A waveguide of width 2 with four bulges

x | 0 | 1 | 5 | 11 | 15 | 19 | 22 | 24 | 30 | 31 | 32 | 34
ceiling | 2 | 2 | 0 | 2 | 4 | 2 | 3 | 3 | 2 | 3 | 5 | 2
floor | 0 | −1 | −1 | 0 | 1 | 0 | 0 | 1 | 0 | 1 | 1 | 0

Two hard walls run straight between these heights, and level beyond them. Bound the eigenvalues λₙ of −∇² below the continuum.

Bounds are rounded outwards (lower ones down, upper ones up), and all levels with the potential V are rounded down. Gaps and percentages come from the printed numbers.

The continuum's edge is π²/4 = 2.467401. A cross-section of width w costs at least V = π²/w², so the lowest level of −f″ + Vf is a lower bound. Trial states f(x) times the local transverse ground state instead see W = V + (π²(a² + ab + b²)/3 + (a − b)²/4)/w², where a and b are the floor's and ceiling's slopes. So every level of −f″ + Wf is an upper bound (Born–Huang).

x | w | a, b | Ww²
0 to 1 | 2 to 3 | −1, 0 | 4π²/3 + 1/4 = 13.41
1 to 5 | 3 to 1 | 0, −1/2 | 13π²/12 + 1/16 = 10.75
5 to 11 | 1 to 2 | 1/6, 1/3 | 115π²/108 + 1/144 = 10.52
11 to 15 | 2 to 3 | 1/4, 1/2 | 55π²/48 + 1/64 = 11.32
15 to 19 | 3 to 2 | −1/4, −1/2 | 55π²/48 + 1/64 = 11.32
19 to 22 | 2 to 3 | 0, 1/3 | 28π²/27 + 1/36 = 10.26
22 to 24 | 3 to 2 | 1/2, 0 | 13π²/12 + 1/16 = 10.75
24 to 30 | 2 | −1/6, −1/6 | 37π²/36 = 10.14
30 to 31 | 2 | 1, 1 | 2π² = 19.74
31 to 32 | 2 to 4 | 0, 2 | 7π²/3 + 1 = 24.03
32 to 34 | 4 to 2 | −1/2, −3/2 | 25π²/12 + 1/4 = 20.81

At the energy edge − κ², the solution that decays on the left starts with f′/f = κ. By Sturm, a level lies lower exactly if f has a node or ends with f′/f < −κ. In unit steps, integrate with each step's least V at κ = 1.2, and with its largest W at κ = 0.78. The integration carries unrounded values.

to x | w there | least V | f′/f | largest W | f′/f
1 | 3 | 1.097 | 0.583 | 3.352 | 1.176
2 | 5/2 | 1.097 | 0.415 | 1.721 | 0.462
3 | 2 | 1.579 | 0.653 | 2.689 | 0.819
4 | 3/2 | 2.467 | 1.137 | 4.780 | 1.670
5 | 1 | 4.386 | 1.811 | 10.755 | 2.978
6 | 7/6 | 7.251 | 2.489 | 10.516 | 2.942
7 | 4/3 | 5.552 | 2.132 | 7.726 | 2.426
8 | 3/2 | 4.386 | 1.840 | 5.915 | 2.021
9 | 5/3 | 3.553 | 1.599 | 4.674 | 1.689
10 | 11/6 | 2.936 | 1.394 | 3.786 | 1.405
11 | 2 | 2.467 | 1.216 | 3.129 | 1.153
12 | 9/4 | 1.950 | 0.994 | 2.831 | 1.008
13 | 5/2 | 1.579 | 0.793 | 2.237 | 0.708
14 | 11/4 | 1.305 | 0.607 | 1.812 | 0.384
15 | 3 | 1.097 | 0.423 | 1.497 | −0.020
16 | 11/4 | 1.097 | 0.347 | 1.497 | −0.442
17 | 5/2 | 1.305 | 0.456 | 1.812 | −0.890
18 | 9/4 | 1.579 | 0.667 | 2.237 | −2.662
19 | 2 | 1.950 | 0.911 | 2.831 | node
20 | 7/3 | 1.813 | 0.890 | 2.566 | –
21 | 8/3 | 1.388 | 0.675 | 1.885 | –
22 | 3 | 1.097 | 0.447 | 1.443 | –
23 | 5/2 | 1.097 | 0.358 | 1.721 | –
24 | 2 | 1.579 | 0.634 | 2.689 | –
25 | 2 | 2.467 | 1.135 | 2.536 | –
26 | 2 | 2.467 | 1.194 | 2.536 | –
27 | 2 | 2.467 | 1.199 | 2.536 | –
28 | 2 | 2.467 | 1.200 | 2.536 | –
29 | 2 | 2.467 | 1.200 | 2.536 | –
30 | 2 | 2.467 | 1.200 | 2.536 | –
31 | 2 | 2.467 | 1.200 | 4.935 | –
32 | 4 | 0.617 | 0.301 | 6.007 | –
33 | 3 | 0.617 | −0.131 | 2.312 | –
34 | 2 | 1.097 | −0.072 | 5.203 | –

The first ends above −1.2 with no node, so no level is below 1.027. The second has a node, so λ₁ ≤ 1.860. These and finer steps give these levels, where with V only the first is a bound:

step | levels with V | with W
1 | 1.199, 1.373, 1.475, 1.633, 1.902, 2.203, 2.356 | 1.845, 2.016
1/4 | 1.395, 1.451, 1.599, 1.829, 2.029, 2.364 | 1.714, 1.797, 2.266, 2.355
1/32 | 1.477, 1.478, 1.643, 1.904, 2.067, 2.4118 | 1.681, 1.746, 2.166, 2.310

Cutting off a lead 1.5 widths down with a Robin wall of coefficient κ leaves a tail that costs at least its threshold minus κ². So λₙ is at least the smaller of that and the cut region's n-th level, which finite elements bound by Lehmann–Goerisch. The same functions, with tails that decay at the rate κ, give upper bounds. Binding is the edge minus the upper bound.

n | κ | lower | upper | binding/edge | gap/binding
1 | 0.9184 | 1.62363 | 1.62364 | 34.2% | 0.0012%
2 | 0.8608 | 1.72621 | 1.72622 | 30.0% | 0.0013%
3 | 0.5896 | 2.11960 | 2.11962 | 14.1% | 0.0058%
4 | 0.5855 | 2.12443 | 2.12446 | 13.9% | 0.0087%
5 | 0.4524 | 2.26264 | 2.26266 | 8.30% | 0.0098%

Neumann cuts at x = 0 and 34 leave level 6 at or above 2.505, so exactly five levels lie below the edge. Of the binding energies of the first five, in steps of 1/32, V gives 117%, 133%, 237%, 164% and 196%, and W gives 93%, 97%, 87%, 46% and nothing. The stepped V also has one spurious level.